Handy–Bessis bounds for the well 0.1 exp(3x) + 6 exp(2x) + 0.1 exp(−x)

A particle on the whole line has H = p² + V, with V = 0.1 exp(3x) + 6 exp(2x) + 0.1 exp(−x) and ħ = 2m = 1. Bound the lowest level, E₀.

Bounds, including derived ones, are rounded outwards (lower ones down, upper ones up). Widths and widening factors come from the printed numbers.

In z = eˣ the potential is 0.1z³ + 6z² + 0.1z⁻¹, and a prime is d/dx = z d/dz. The lowest state has no node, so μₜ = ∫zᵗψ dx are the moments of a positive measure. For a test function h, (H − E)h = R with
  R = −h″ + (0.1z³ + 6z² + 0.1z⁻¹ − E)h.
At E = E₀, ∫Rψ dx = 0. Taking h = zᵗ for any integer t gives
  0.1μₜ₊₃ + 6μₜ₊₂ − [t² + E]μₜ + 0.1μₜ₋₁ = 0
With μ₀ = 1, in terms of E, μ₁, μ₋₁ and μ₂,
  μ₃ = 10E − μ₋₁ − 60μ₂
  μ₋₂ = −60μ₁ + 10μ₋₁ + 10Eμ₋₁ − μ₂
  μ₄ = −1 − 600E + 10μ₁ + 10Eμ₁ + 60μ₋₁ + 3600μ₂
  μ₋₃ = −60 − 2401μ₁ − 600Eμ₁ + 400μ₋₁ + 500Eμ₋₁ + 100E²μ₋₁ − 40μ₂ − 10Eμ₂

Their Hankel matrix must be positive, also when weighted by z. Where that fails, some h has R > 0, which the integral above forbids at E₀. At E = 1.2,
  h = 200000000z² − 400000000z + 290000000 − 9400000z⁻¹ + 140000z⁻² − 600z⁻³ + z⁻⁴
  h″ = 800000000z² − 400000000z − 9400000z⁻¹ + 560000z⁻² − 5400z⁻³ + 16z⁻⁴
  R = 20000000z⁵ + 1160000000z⁴ − 2371000000z³ + 699060000z² + 843614000z − 387160060 + 49676400.1z⁻¹ − 1667994z⁻² + 20120z⁻³ − 77.2z⁻⁴ + 0.1z⁻⁵
R is positive for z > 0, with minimum 1.6×10⁶ at z ≈ 0.198. As h > 0 too, the local energy E + R/h exceeds E, and E₀ > 1.2 (Barta).
The table has the best bounds found as more moments are used, each with an exactly checked h. Diagonalization guides the search for E. The interval's width is relative to the first excitation energy, E₁ − E₀ ≈ 2.05.

moments | matrix size | E₀ | width | seconds
z⁻² to z² | 3 | ≥ −0.3 | — | 0.02
z⁻³ to z³ | 4 | ≥ 0.8 | — | 0.03
z⁻⁴ to z⁴ | 5 | ≥ 0.8 | — | 0.04
z⁻⁵ to z⁵ | 6 | [1.24, 41.2] | 19 | 0.08
z⁻⁶ to z⁶ | 7 | [1.24, 3.1] | 0.91 | 0.06
z⁻⁷ to z⁷ | 8 | [1.41, 3.1] | 0.82 | 0.07
z⁻⁸ to z⁸ | 9 | [1.41, 2.5] | 0.53 | 0.09
z⁻¹⁰ to z¹⁰ | 11 | [1.47, 2.20] | 0.36 | 0.1
z⁻¹² to z¹² | 13 | [1.53, 2.01] | 0.23 | 0.2
z⁻¹⁴ to z¹⁴ | 15 | [1.58, 1.89] | 0.15 | 0.3
z⁻¹⁶ to z¹⁶ | 17 | [1.61, 1.83] | 0.11 | 0.4

With moments from z⁻¹⁶ to z¹⁶: leaving out the matrix weighted by z widens the interval to [1.0, 10.0], by a factor of 41.

Let E* be the lowest level for V = 0.1 exp(3x) + 3 exp(2x) + 0.1 exp(−x). With test functions h,
  R = −h″ + (0.1z³ + 3z² + 0.1z⁻¹ − E)h
  0.1μₜ₊₃ + 3μₜ₊₂ − [t² + E]μₜ + 0.1μₜ₋₁ = 0
  μ₃ = 10E − μ₋₁ − 30μ₂
  μ₋₂ = −30μ₁ + 10μ₋₁ + 10Eμ₋₁ − μ₂
  μ₄ = −1 − 300E + 10μ₁ + 10Eμ₁ + 30μ₋₁ + 900μ₂
At E = 1,
  h = 50000000z² − 150000000z + 153500000 − 5500000z⁻¹ + 100000z⁻² − 500z⁻³ + z⁻⁴
  h″ = 200000000z² − 150000000z − 5500000z⁻¹ + 400000z⁻² − 4500z⁻³ + 16z⁻⁴
  R = 5000000z⁵ + 135000000z⁴ − 434650000z³ + 209950000z² + 288510000z − 168200050 + 26348500.1z⁻¹ − 1049997z⁻² + 15000z⁻³ − 67z⁻⁴ + 0.1z⁻⁵
R is positive for z > 0, with minimum 2.0×10⁵ at z ≈ 0.239. Also h > 0, so E* > 1.
Moments from z⁻¹⁶ to z¹⁶ put E* in [1.36, 1.60], and E* − E₀ in [−0.47, −0.01].